Ground-state conditions on ⟨X⟩ for the transverse-field Ising ferromagnet on a bond-depleted body-centred cubic lattice, J = (−1, −0.4, −0.5), h = 1.2

Spins 1/2 with Pauli matrices X, Y, Z sit on an infinite body-centred cubic lattice with 1/4 of its bonds removed. Its 3D cell has four sites (A1 to A4), and A4(−1,−1,0) is A4 shifted by (−1,−1,0) cells. Each cell's twelve bonds form three symmetry classes:
class 1, J₁ = −1: A1–A4, A1–A4(−1,−1,0), A2–A3, A2–A3(−1,−1,0) (making chains)
class 2, J₂ = −0.4: A1–A2, A1–A2(−1,−1,0), A3–A4(0,0,−1), A3–A4(1,1,−1) (making chains)
class 3, J₃ = −0.5: A1–A1(1,0,0), A2–A2(1,0,0), A3–A3(0,1,0), A4–A4(0,1,0) (making chains)
H = Σ J ZᵢZⱼ − h Σ Xᵢ counts each bond once, with h = 1.2. Bound x, the mean of ⟨X⟩ over the sites, from both sides, for every periodic state that has the least energy per site, e.

Bounds and ranges are rounded outwards (lower ends down, upper ends up). Widths and percentages come from the printed numbers.

Let z₁, z₂, z₃ be the means of ⟨ZZ⟩ over each class and x that of ⟨X⟩ over the sites. Then e = −z₁ − 0.4 z₂ − 0.5 z₃ − 1.2 x. A ground state is stationary, ⟨[H, O]⟩ = 0 for any local O. It is also stable, ⟨P†[H, P]⟩ ≥ 0, as no local operator P can lower its energy (Bratteli–Kishimoto–Robinson). Both conditions are linear in the state, so they survive averaging over symmetries.

Call A1 site 0 and its neighbours A4, A4(−1,−1,0), A2, A2(−1,−1,0), A1(1,0,0), A1(−1,0,0) sites 1 to 6. Then
  [H, Z₀]/2i = 1.2 Y₀
  [H, Y₀]/2i = −1.2 Z₀ + X₀Z₁ + X₀Z₂ + 0.4 X₀Z₃ + 0.4 X₀Z₄ + 0.5 X₀Z₅ + 0.5 X₀Z₆
For P = aZ₀ + ibY₀, stability reads a²(1.2 x) + 2ab(1.2) + b²(1.2 x + 2z₁ + 0.8 z₂ + z₃) ≥ 0 for all real a and b. So x > 0 and, since |⟨ZZ⟩| ≤ 1, the determinant gives 1.2 x² + 3.8 x ≥ 1.2. That alone proves x ≥ 0.289.
Stationarity of Y₀Z₁, with equivalent strings merged, is
  x + 1.2 ⟨Y₀Y₁⟩ − 1.2 z₁ + ⟨X₀Z₁Z₂⟩ + 0.4 ⟨X₀Z₁Z₃⟩ + 0.4 ⟨X₀Z₁Z₄⟩ + 0.5 ⟨X₀Z₁Z₅⟩ + 0.5 ⟨X₀Z₁Z₆⟩ = 0.

Any state bounds e from above. These repeat a unit along the given cell vectors, perhaps with commuting or disjoint gates on top, so that interval arithmetic can evaluate them on the infinite lattice.
optimized unit | repeated by | e ≤
four unentangled spins | (1,0,0) (0,1,0) (0,0,1) | −2.0894
four spins with 12 commuting gates exp(−iθSᶻSᶻ), one a bond, in local axes | (1,0,0) (0,1,0) (0,0,1) | −2.0906
two 12-site clusters | (2,0,0) (1,3,0) (0,0,1) | −2.0903
two 12-site clusters joined by six 4-site gates | (2,0,0) (1,3,0) (0,0,1) | −2.0905

The matrix ⟨P†Q⟩ over any list of operators is positive semidefinite in every state. A ground state averaged over symmetries keeps its energy, so entries can be equated under translations and 8 point operations, and many vanish or coincide by spin symmetries and time reversal. Optimizing over the remaining entries, or moments, is a semidefinite program, whose dual certificate is verified in interval arithmetic. The list is centred on A1, with 1 included, and reach is the sum of an operator's sites' distances from the centre, in bonds. This positivity uses X, Y, Z to reach 2 (81); H's own bond strings to reach 3 (36); other Pauli strings on bonds to reach 1 (48). Stability uses X, Y, Z to reach 1 (21); bond strings to reach 1 (54). The equations come from those short products O of two listed operators whose commutator needs no new moment. Each row minimizes and maximizes x, and also e where no trial energy is assumed.
row | constraints | moments | equations | x | width, of the possible 2 | e | seconds for x
1 | positivity, and e at most the unentangled state's | 946 | 0 | 0.280 to 0.377 | 4.9% | ≥ −2.0936 | 0.9
2 | positivity, and e at most the best trial state's | 946 | 0 | 0.287 to 0.370 | 4.2% | ≥ −2.0936 | 0.9
3 | positivity and stationarity, with no trial state | 946 | 14 | −0.883 to 0.883 | 88% | −2.0933 to 2.0933 | 0.8
4 | row 3, and stability for P on one site | 946 | 14 | 0.315 to 0.883 | 28% | −2.0933 to −1.2132 | 1
5 | row 3, and stability for sums of one-site operators | 946 | 14 | 0.315 to 0.871 | 28% | −2.0933 to −1.3143 | 1
6 | row 5, with bond strings in those sums | 1324 | 59 | 0.319 to 0.864 | 27% | −2.0927 to −1.3909 | 4
7 | row 6 without stationarity | 1324 | 0 | 0.319 to 0.871 | 28% | −2.0928 to −1.3739 | 4
8 | row 6, and e at most the best trial state's | 1324 | 59 | 0.319 to 0.331 | 0.60% | ≥ −2.0927 | 6
9 | row 8 with longer lists | 2458 | 83 | 0.319 to 0.327 | 0.40% | ≥ −2.0919 | 23

Row 9 takes X, Y, Z to reach 3 (225) for positivity. The trial energy alone (row 2) leaves a window of 0.083, stability and stationarity alone (row 6) leave 0.545, and together (row 8) they leave 0.012. With no wavefunction at all, the conditions prove e ≤ −1.3909, which is weaker than even the unentangled state.

The rows' certificates aren't printed. Row 9 gives the best lower bound on e, and a trial state the best upper one. So −2.0919 ≤ e ≤ −2.0906. Quantum Monte Carlo on 1600 sites at temperature 1/10 gives an uncertified −2.0912 ± 0.0005.
The result is 0.319 ≤ x ≤ 0.327, from row 9. The unentangled state has 0.316, which is ruled out, and the best trial state has 0.320. Row 8 also bounds other symmetry-averaged means:
mean | proved range
z₁ | 0.892 to 0.900
z₂ | 0.887 to 0.898
z₃ | 0.888 to 0.899
ZZ on A1–A2(−1,0,0) (2 steps apart) | 0.886 to 0.899
ZZ on A1–A4(−1,0,0) (2 steps apart) | 0.887 to 0.899
ZZ on A1–A1(0,1,0) (3 steps apart) | 0.883 to 0.901

At other fields, row 6 needs no trial state to give:
h | x | e | width of e's range, relative to its lower end
0.45 | 0.118 to 0.738 | −1.9268 to −0.6602 | 66%
0.7 | 0.184 to 0.789 | −1.9649 to −0.9086 | 54%
0.95 | 0.251 to 0.831 | −2.0201 to −1.1519 | 43%
1.45 | 0.388 to 0.890 | −2.1832 to −1.6282 | 25%
1.7 | 0.458 to 0.910 | −2.2917 to −1.8651 | 19%
2.2 | 0.600 to 0.938 | −2.5648 to −2.3407 | 8.7%